Effective mass along ∇z from the ground state's density, in a body-centred tetragonal lattice with space group I4/m

In the infinite continuum, H = −∇² + (∇²√ρ)/√ρ has ground state √ρ, where

ρ = 1 − 0.25 C₁ − 0.1 C₂
C₁ = cos x cos z + cos y cos z
C₂ = cos(2x + y) cos z + cos(x − 2y) cos z

The coordinates are the phases of the reciprocal basis vectors, in which ∇² = ∂x² + ∂y² + 0.75∂z². For small k along ∇z the lowest band is φ|k|². Bound φ = m/m*, which is also a mean-field condensate's superfluid fraction at this density.

Bounds and percentage ranges are rounded outwards (lower limits down, upper ones up). Percentages come from the printed numbers.

For periodic u, the state √ρ exp(iκ(z + u)) has energy κ²J, where J = ⟨ρ|∇(z + u)|²⟩ is a mean over the cell. The best u is exact to order κ², so φ = min J/0.75. Term by term, 0.3 ≤ ρ ≤ 1.7, so φ ≥ 0.3. By Cauchy–Schwarz, any conserved current also gives a lower bound. A uniform one gives φ ≥ 1/⟨1/ρ⟩ ≥ 0.95, and straight streamlines (Leggett) the mean of each line's harmonic mean, φ ≥ 0.96. At fixed z, ρ averages to 1, so no u(z) improves on φ ≤ 1.

Any u has a residual r = ∇·ρ∇(z + u), and correcting it would lower J by exactly ⟨r (−∇·ρ∇)⁻¹ r⟩. Replacing ρ there by its extremes puts the minimum between J − R/0.3 and J − R/1.7, where R = ⟨r (−∇²)⁻¹ r⟩. These nine waves are needed, with −∇²f = tf:

wave | t | mean square
f₁ = cos x sin z + cos y sin z | 1.75 | 1/2
f₂ = cos(2x + y) sin z + cos(x − 2y) sin z | 5.75 | 1/2
f₃ = sin 2z | 3 | 1/2
f₄ = cos x cos y sin 2z | 5 | 1/8
f₅ = cos 2x sin 2z + cos 2y sin 2z | 7 | 1/2
f₆ = cos 2x cos 2y sin 2z | 11 | 1/8
f₇ = cos(3x + y) sin 2z + cos(x − 3y) sin 2z | 13 | 1/2
f₈ = cos(3x − y) sin 2z + cos(x + 3y) sin 2z | 13 | 1/2
f₉ = cos(4x + 2y) sin 2z + cos(2x − 4y) sin 2z | 23 | 1/2

∇z·∇C₁ = −0.75 f₁ and ∇z·∇C₂ = −0.75 f₂. So u = 0 has r = 0.1875 f₁ + 0.075 f₂ and R = 0.1875²×(1/2)/1.75 + 0.075²×(1/2)/5.75 ≈ 0.010534, giving 0.953 ≤ φ ≤ 0.992, which gains nothing from below. Next vary u in f₁ and f₂.

−∇·(C₁∇f₁) = (3/4) f₃ + (5/2) f₄ + (7/8) f₅
−∇·(C₂∇f₁) = (1/4) f₄ + (3/8) f₅ + (7/4) f₆ + (9/8) f₇
−∇·(C₁∇f₂) = (9/4) f₄ + (11/8) f₅ + (15/4) f₆ + (17/8) f₇
−∇·(C₂∇f₂) = (3/4) f₃ + (13/4) f₈ + (23/8) f₉

With coefficients c₁ and c₂, J = 0.75 − 0.1875 c₁ − 0.075 c₂ + 0.875 c₁² + 2.875 c₂². Near its minimum, u = 0.11 f₁ + 0.01 f₂ has J ≈ 0.73950 and
r = −0.005 f₁ + 0.0175 f₂ + 0.021375 f₃ + 0.077125 f₄ + 0.031625 f₅ + 0.028625 f₆ + 0.0176875 f₇ + 0.00325 f₈ + 0.002875 f₉.
Then R ≈ 0.000352 (its largest parts being 42% from f₄, 22% from f₃ and 20% from f₅), so 0.9844 ≤ φ ≤ 0.9858. The best u has the symmetry of ∇z·∇ρ, and all such waves up to a cutoff give:

symmetrized waves in u | J/0.75 ≤ | φ ≥ | φ ≤ | width/(1 − φ) | time
5 with t ≤ 5.75 | 0.98566 | 0.98514 | 0.98557 | 3.0% | 0.8 ms
11 with t ≤ 11.75 | 0.985505 | 0.985405 | 0.985487 | 0.56% | 0.7 ms
25 with t ≤ 19.75 | 0.9854716 | 0.9854631 | 0.9854701 | 0.048% | 0.7 ms
57 with t ≤ 35 | 0.98546831 | 0.98546779 | 0.98546822 | 0.0030% | 1 ms

So 1.01474606 ≤ m*/m ≤ 1.01474651. Second order in ρ − 1 gives 1 − 0.010534/0.75, which is provably too high, by 3.3% to 3.4% of 1 − φ. Along ∇x, φ lies in [0.9883, 0.9884], so that direction is lighter.

Changing the modulation gives:

ρ | second order | certified φ
1 − 0.125 C₁ − 0.05 C₂ | 0.9965 | [0.9964, 0.9965]
1 − 0.1 C₂ | 0.9993 | [0.9993, 0.9994]
1 − 0.25 C₁ | 0.9866 | [0.9862, 0.9863]